Is Seidl's plan optimal for two particles with a Gaussian repulsion?

On a continuous line, the unit cells from x = 0 to 5 have constant densities ρ = A 0.55, B 0.15, C 0.25, D 0.35, E 0.7. Pairs at distance d repel with w = exp(−d²/4). V is the least mean repulsion of any plan, a joint distribution of the 2 positions with density ρ.

Bounds on V are rounded outwards (lower ones down, upper ones up), and percentages come from the printed numbers. Numbers after “at least” are rounded down, and those after “within” up, as is the constant κ.

With ∫xρ = 5.5 and ∫x²ρ ≈ 20.67, the mean d² of a pair is at most 2(20.67 − 30.25/2) ≈ 11.1, which would need a fixed centre of mass. As w is falling and convex in d², V ≥ 0.062.

The running totals of ρ are 0.55, 0.7, 0.95, 1.3, 2. Seidl's plan puts particles where they reach t and t + 1, for t uniform in (0, 1), moving linearly through
t | positions | repulsion, at the unrounded positions
0 | 0, 3.14 | 0.085
0.3 | 0.55, 4 | 0.051
0.55 | 1, 4.36 | 0.060
0.7 | 2, 4.57 | 0.191
0.95 | 3, 4.93 | 0.395
1 | 3.14, 5 | 0.422
Integrating over t gives V ≤ 0.142956. The plan would be optimal if w were convex in d, but w is concave below d ≈ 1.41. The tangent at d = 2.25 stays under w down to 0, and using it on that stretch makes w convex and gives V ≥ 0.141860. The two differ because neighbours come within 1.86.

A plan on cell centres becomes a continuous one, with the same distances, when all particles slide together across their cells. This one gives V ≤ 0.183:
probability | cells | d | repulsion, rounded
0.3 | AD | 3 | 0.105
0.25 | AE | 4 | 0.018
0.15 | BE | 3 | 0.105
0.25 | CE | 2 | 0.368
0.05 | DE | 1 | 0.779

For a lower bound, take any plan and round each coordinate up or down at random, independently and without bias, to a mesh of spacing h. That adds a variance of h²/6 on average, so if w″ ≤ κ the repulsion rises by at most κh²/6 for each pair. Here w″ peaks at d² = 6, and κ = 0.224 suffices. Whatever the plan, each cell's weight goes equally to its ends, giving node occupations m. So for any potential u on the nodes, the rounded plan costs at least the mesh bound, Σmu + min(repulsion − Σu), minimized over all their configurations. For h = 1, with an optimal u rounded:
x = 0, 1, 2, 3, 4, 5: m = 0.275, 0.35, 0.2, 0.3, 0.525, 0.35; u = 0, 0.087, 0.35, 0.612, 0.525, 0.262
Rounded down, Σmu is 0.6513 and the minimum is −0.5072, with particles at 2 and 4.

Finer meshes, with upper bounds from sliding plans across cells of side h (the best of which stands for V in gap/V), give
h | nodes | mesh bound | κh²/6, rounded up | V ≥ | V ≤ | gap/V | time
1 | 6 | 0.144 | 0.038 | 0.106 | 0.183 | 54% | <0.01 s
1/2 | 11 | 0.1440 | 0.0094 | 0.1346 | 0.1537 | 13% | <0.01 s
1/4 | 21 | 0.1423 | 0.0024 | 0.1399 | 0.1461 | 4.3% | <0.01 s
1/8 | 41 | 0.14303 | 0.00059 | 0.14244 | 0.14354 | 0.77% | 0.01 s
1/16 | 81 | 0.14295 | 0.00015 | 0.14280 | 0.14314 | 0.24% | 0.02 s
1/32 | 161 | 0.142945 | 0.000037 | 0.142908 | 0.143004 | 0.067% | 0.04 s

The best of these bounds are 0.142908 ≤ V ≤ 0.142956, so Seidl's plan is within 0.034%, but not proved optimal. Changing the range in w = exp(−d²/s), and taking the better of the mesh h = 1/16 and the bounds from Seidl's plan:
s | V ≥ | V ≤ | Seidl's plan | which is
1 | 0.003553 | 0.003554 | 0.003554 | optimal, as the tangent at d = 1.13 leaves w unchanged at all its distances
9 | 0.3871 | 0.3874 | 0.3915 | too high by at least 1.0%
36 | 0.75745 | 0.75752 | 0.78261 | too high by at least 3.3%